Free energy of the Potts lattice gas on the square-centred square–octagon lattice

The infinite square-centred square–octagon lattice has sites A to E in each cell (x,y). The bonds are A–B, A–C, A–D, A–E(0,−1), B–C, B–D(−1,0), B–E, C–D, C–E, D–E and their translates, where a bare letter means cell 0. Each site is empty (0, with n = 0) or holds a particle a, b or c (n = 1). sᵢⱼ is 1 for two particles of the same species and otherwise 0. The Boltzmann weight has a factor (1/3)^sᵢⱼ for each bond and 8^nᵢ for each site. Z sums these weights on a box of N sites with free boundaries. Bound p = lim (ln Z)/N, which is −βf per site.

Bounds are rounded outwards (lower ones down, upper ones up). Gaps and percentages come from the printed numbers.

Give the states 0, a, b, c independent probabilities (1/8, 7/24, 7/24, 7/24) on every site. By Gibbs–Bogoliubov, p is at least any state's entropy plus its mean log weight, here 1.3381 + (49/96) ln(1/3) + (7/8) ln 8, so p ≥ 2.5968.

Order the sites by y, then x, then letter, and write the weight as a product of one factor W per site, which depends on that site and on a few earlier ones, its shield. Summing over the last site turns its W into a number R(shield), and so on backwards, so each site multiplies Z by between min R and max R. Moving a positive factor from some sites in one W to their translates in another leaves p unchanged, and can make R more even. Each site is numbered 0, and its shield 1, 2, … is the first k of its list, but always includes those before the semicolon, with which it interacts.
A: E(0,−1); D(−1,0), E(1,−1), E(−1,0), E(2,−1), E(3,−1)
B: A, D(−1,0); E(1,−1), E(−1,0), E(2,−1), E(−2,0)
C: B, A; E(1,−1), E(−1,0), E(2,−1), E(−2,0)
D: C, A; B, E(1,−1), E(2,−1), E(−1,0)
E: D, C, B; E(−1,0), E(−2,0), E(1,−1)
Shield states are listed up to permuting the species.

With nothing moved, only the sites that interact with site 0 matter.
A: W = (1/3)^s₀₁ · 8^n₀, so R(0) = 1 + 3×8 = 25, R(a) = 1 + 8/3 + 2×8 = 59/3.
B: W = (1/3)^(s₀₁ + s₀₂) · 8^n₀, so R(00) = 1 + 3×8 = 25, R(0a) = R(a0) = 1 + 8/3 + 2×8 = 59/3, R(aa) = 1 + 8/9 + 2×8 = 161/9, R(ab) = 1 + 2×8/3 + 8 = 43/3.
C: W = (1/3)^(s₀₁ + s₀₂) · 8^n₀, so R(00) = 1 + 3×8 = 25, R(0a) = R(a0) = 1 + 8/3 + 2×8 = 59/3, R(aa) = 1 + 8/9 + 2×8 = 161/9, R(ab) = 1 + 2×8/3 + 8 = 43/3.
D: W = (1/3)^(s₀₁ + s₀₂) · 8^n₀, so R(00) = 1 + 3×8 = 25, R(0a) = R(a0) = 1 + 8/3 + 2×8 = 59/3, R(aa) = 1 + 8/9 + 2×8 = 161/9, R(ab) = 1 + 2×8/3 + 8 = 43/3.
E: W = (1/3)^(s₀₁ + s₀₂ + s₀₃) · 8^n₀, so R(000) = 1 + 3×8 = 25, R(00a) = R(0a0) = R(a00) = 59/3, R(0aa) = R(a0a) = R(aa0) = 161/9, R(0ab) = R(a0b) = R(ab0) = 43/3, R(aaa) = 467/27, R(aab) = R(aba) = R(abb) = 113/9, R(abc) = 1 + 3×8/3 = 9.
Hence 59/3 × 43/3 × 43/3 × 43/3 × 9 ≤ e^(5p) ≤ 25 × 25 × 25 × 25 × 25, and 2.632 ≤ p ≤ 3.219.

At k = 1, move factors from 1 of A to 0 of E; 2 of B to 0 of D; 2 of C to 0 of A; 1 of C to 0 of B; 1 of D to 0 of C; 3 of E to 0 of B; 1,2 of E to 0,1 of D and 1,2 of C to 0,1 of B.
A: W = (1/3)^s₀₁ · 8^n₀ · (5/4)^n₁ · (7/9)^n₀, so R(0) = 1 + 3×56/9 = 59/3, R(a) = 5/4 + 70/27 + 2×70/9 = 2095/108.
B: W = (1/3)^(s₀₁ + s₀₂) · 8^n₀ · (4/3)^(−n₀ + n₂) · (7/9)^n₀ · (5/4)^s₀₁, so R(00) = 1 + 3×14/3 = 15, R(0a) = 4/3 + 56/27 + 2×56/9 = 428/27, R(a0) = 1 + 35/18 + 2×14/3 = 221/18, R(aa) = 4/3 + 70/81 + 2×56/9 = 1186/81, R(ab) = 4/3 + 70/27 + 56/27 + 56/9 = 110/9.
C: W = (1/3)^(s₀₁ + s₀₂) · 8^n₀ · (9/7)^(n₁ + n₂) · (7/13)^n₀ · (4/5)^s₁₂, so R(00) = 1 + 3×4.308 ≈ 13.92, R(0a) = R(a0) = 1.286 + 1.846 + 2×5.538 ≈ 14.21, R(aa) = 1.32 + 0.63 + 2×5.70 = 13.35, R(ab) = 1.653 + 2×2.374 + 7.121 ≈ 13.52.
D: W = (1/3)^(s₀₁ + s₀₂) · 8^n₀ · (3/4)^n₀ · (13/7)^n₁ · (5/8)^(n₀n₁) · (7/5)^s₀₁, so R(00) = 1 + 3×6 = 19, R(0a) = 1 + 2 + 2×6 = 15, R(a0) = 13/7 + 13/4 + 2×195/28 = 533/28, R(aa) = 13/7 + 13/12 + 2×195/28 = 1417/84, R(ab) = 13/7 + 13/4 + 65/28 + 195/28 = 403/28.
E: W = (1/3)^(s₀₁ + s₀₂ + s₀₃) · 8^n₀ · (4/5)^n₀ · (4/3)^n₃ · (8/5)^(n₁n₂) · (5/7)^s₁₂, so R(000) = 20.20, R(00a) = 21.24, R(0a0) = R(a00) = 15.93, R(0aa) = R(a0a) = 19.35, R(0ab) = R(a0b) = 1.3333 + 2×2.8444 + 8.5333 ≈ 15.56, R(aa0) = 16.58, R(aaa) = 21.39, R(aab) = 15.61, R(ab0) = 18.67, R(aba) = R(abb) = 2.13 + 1.52 + 4.55 + 13.65 = 21.85, R(abc) = 15.79.
Hence, rounding outwards, 2095/108 × 110/9 × 13.34 × 403/28 × 15.55 ≤ e^(5p) ≤ 59/3 × 428/27 × 14.21 × 533/28 × 21.86, and 2.693 ≤ p ≤ 2.886.

Next, arbitrary moved factors are optimized for each side separately, the lower one by a local search. The upper bound is then the Markov entropy decomposition, which replaces the entropy per site by that of a site given its shield. Gaps are relative to Δ = p − 2.5339, the gain over uniformly random states, which is 0.224 at the midpoint of the best bounds.
k | shield states | p ≥ | p ≤ | gap/Δ | time
1 | 32 | 2.722 | 2.804 | 37% | 0.2 s
2 | 35 | 2.728 | 2.785 | 25% | 0.2 s
3 | 75 | 2.7509 | 2.7607 | 4.4% | 0.3 s
4 | 255 | 2.75724 | 2.75783 | 0.26% | 0.5 s
5 | 935 | 2.75738 | 2.75757 | 0.085% | 2 s
6 | 3,575 | 2.757438 | 2.757472 | 0.015% | 35 s

The Bethe approximation, 2.7789, lies 9.6% of Δ above the best upper bound. At k = 4, the upper bound is 3.219 with nothing moved, 2.9168 with one-site factors, 2.76405 with pairs, 2.75785 with triples and 2.75783 with four-site factors, as with all factors.

The local distribution that attains the k = 6 upper bound has, uncertified, ⟨sᵢⱼ⟩ = 0.134 and ⟨nᵢ⟩ = 0.900, against 0.255 and 0.875 in the product state. With the weight 8^(nᵢ) changed to w^(nᵢ), the bounds on p are these.
w | product state ≥ | k = 4 ≥ | k = 4 ≤
3 | 1.798 | 1.92307 | 1.92334
5 | 2.199 | 2.34429 | 2.34473
6 | 2.350 | 2.50195 | 2.50245
8 | 2.596 | 2.75724 | 2.75783
10 | 2.793 | 2.96001 | 2.96067
15 | 3.160 | 3.33709 | 3.33785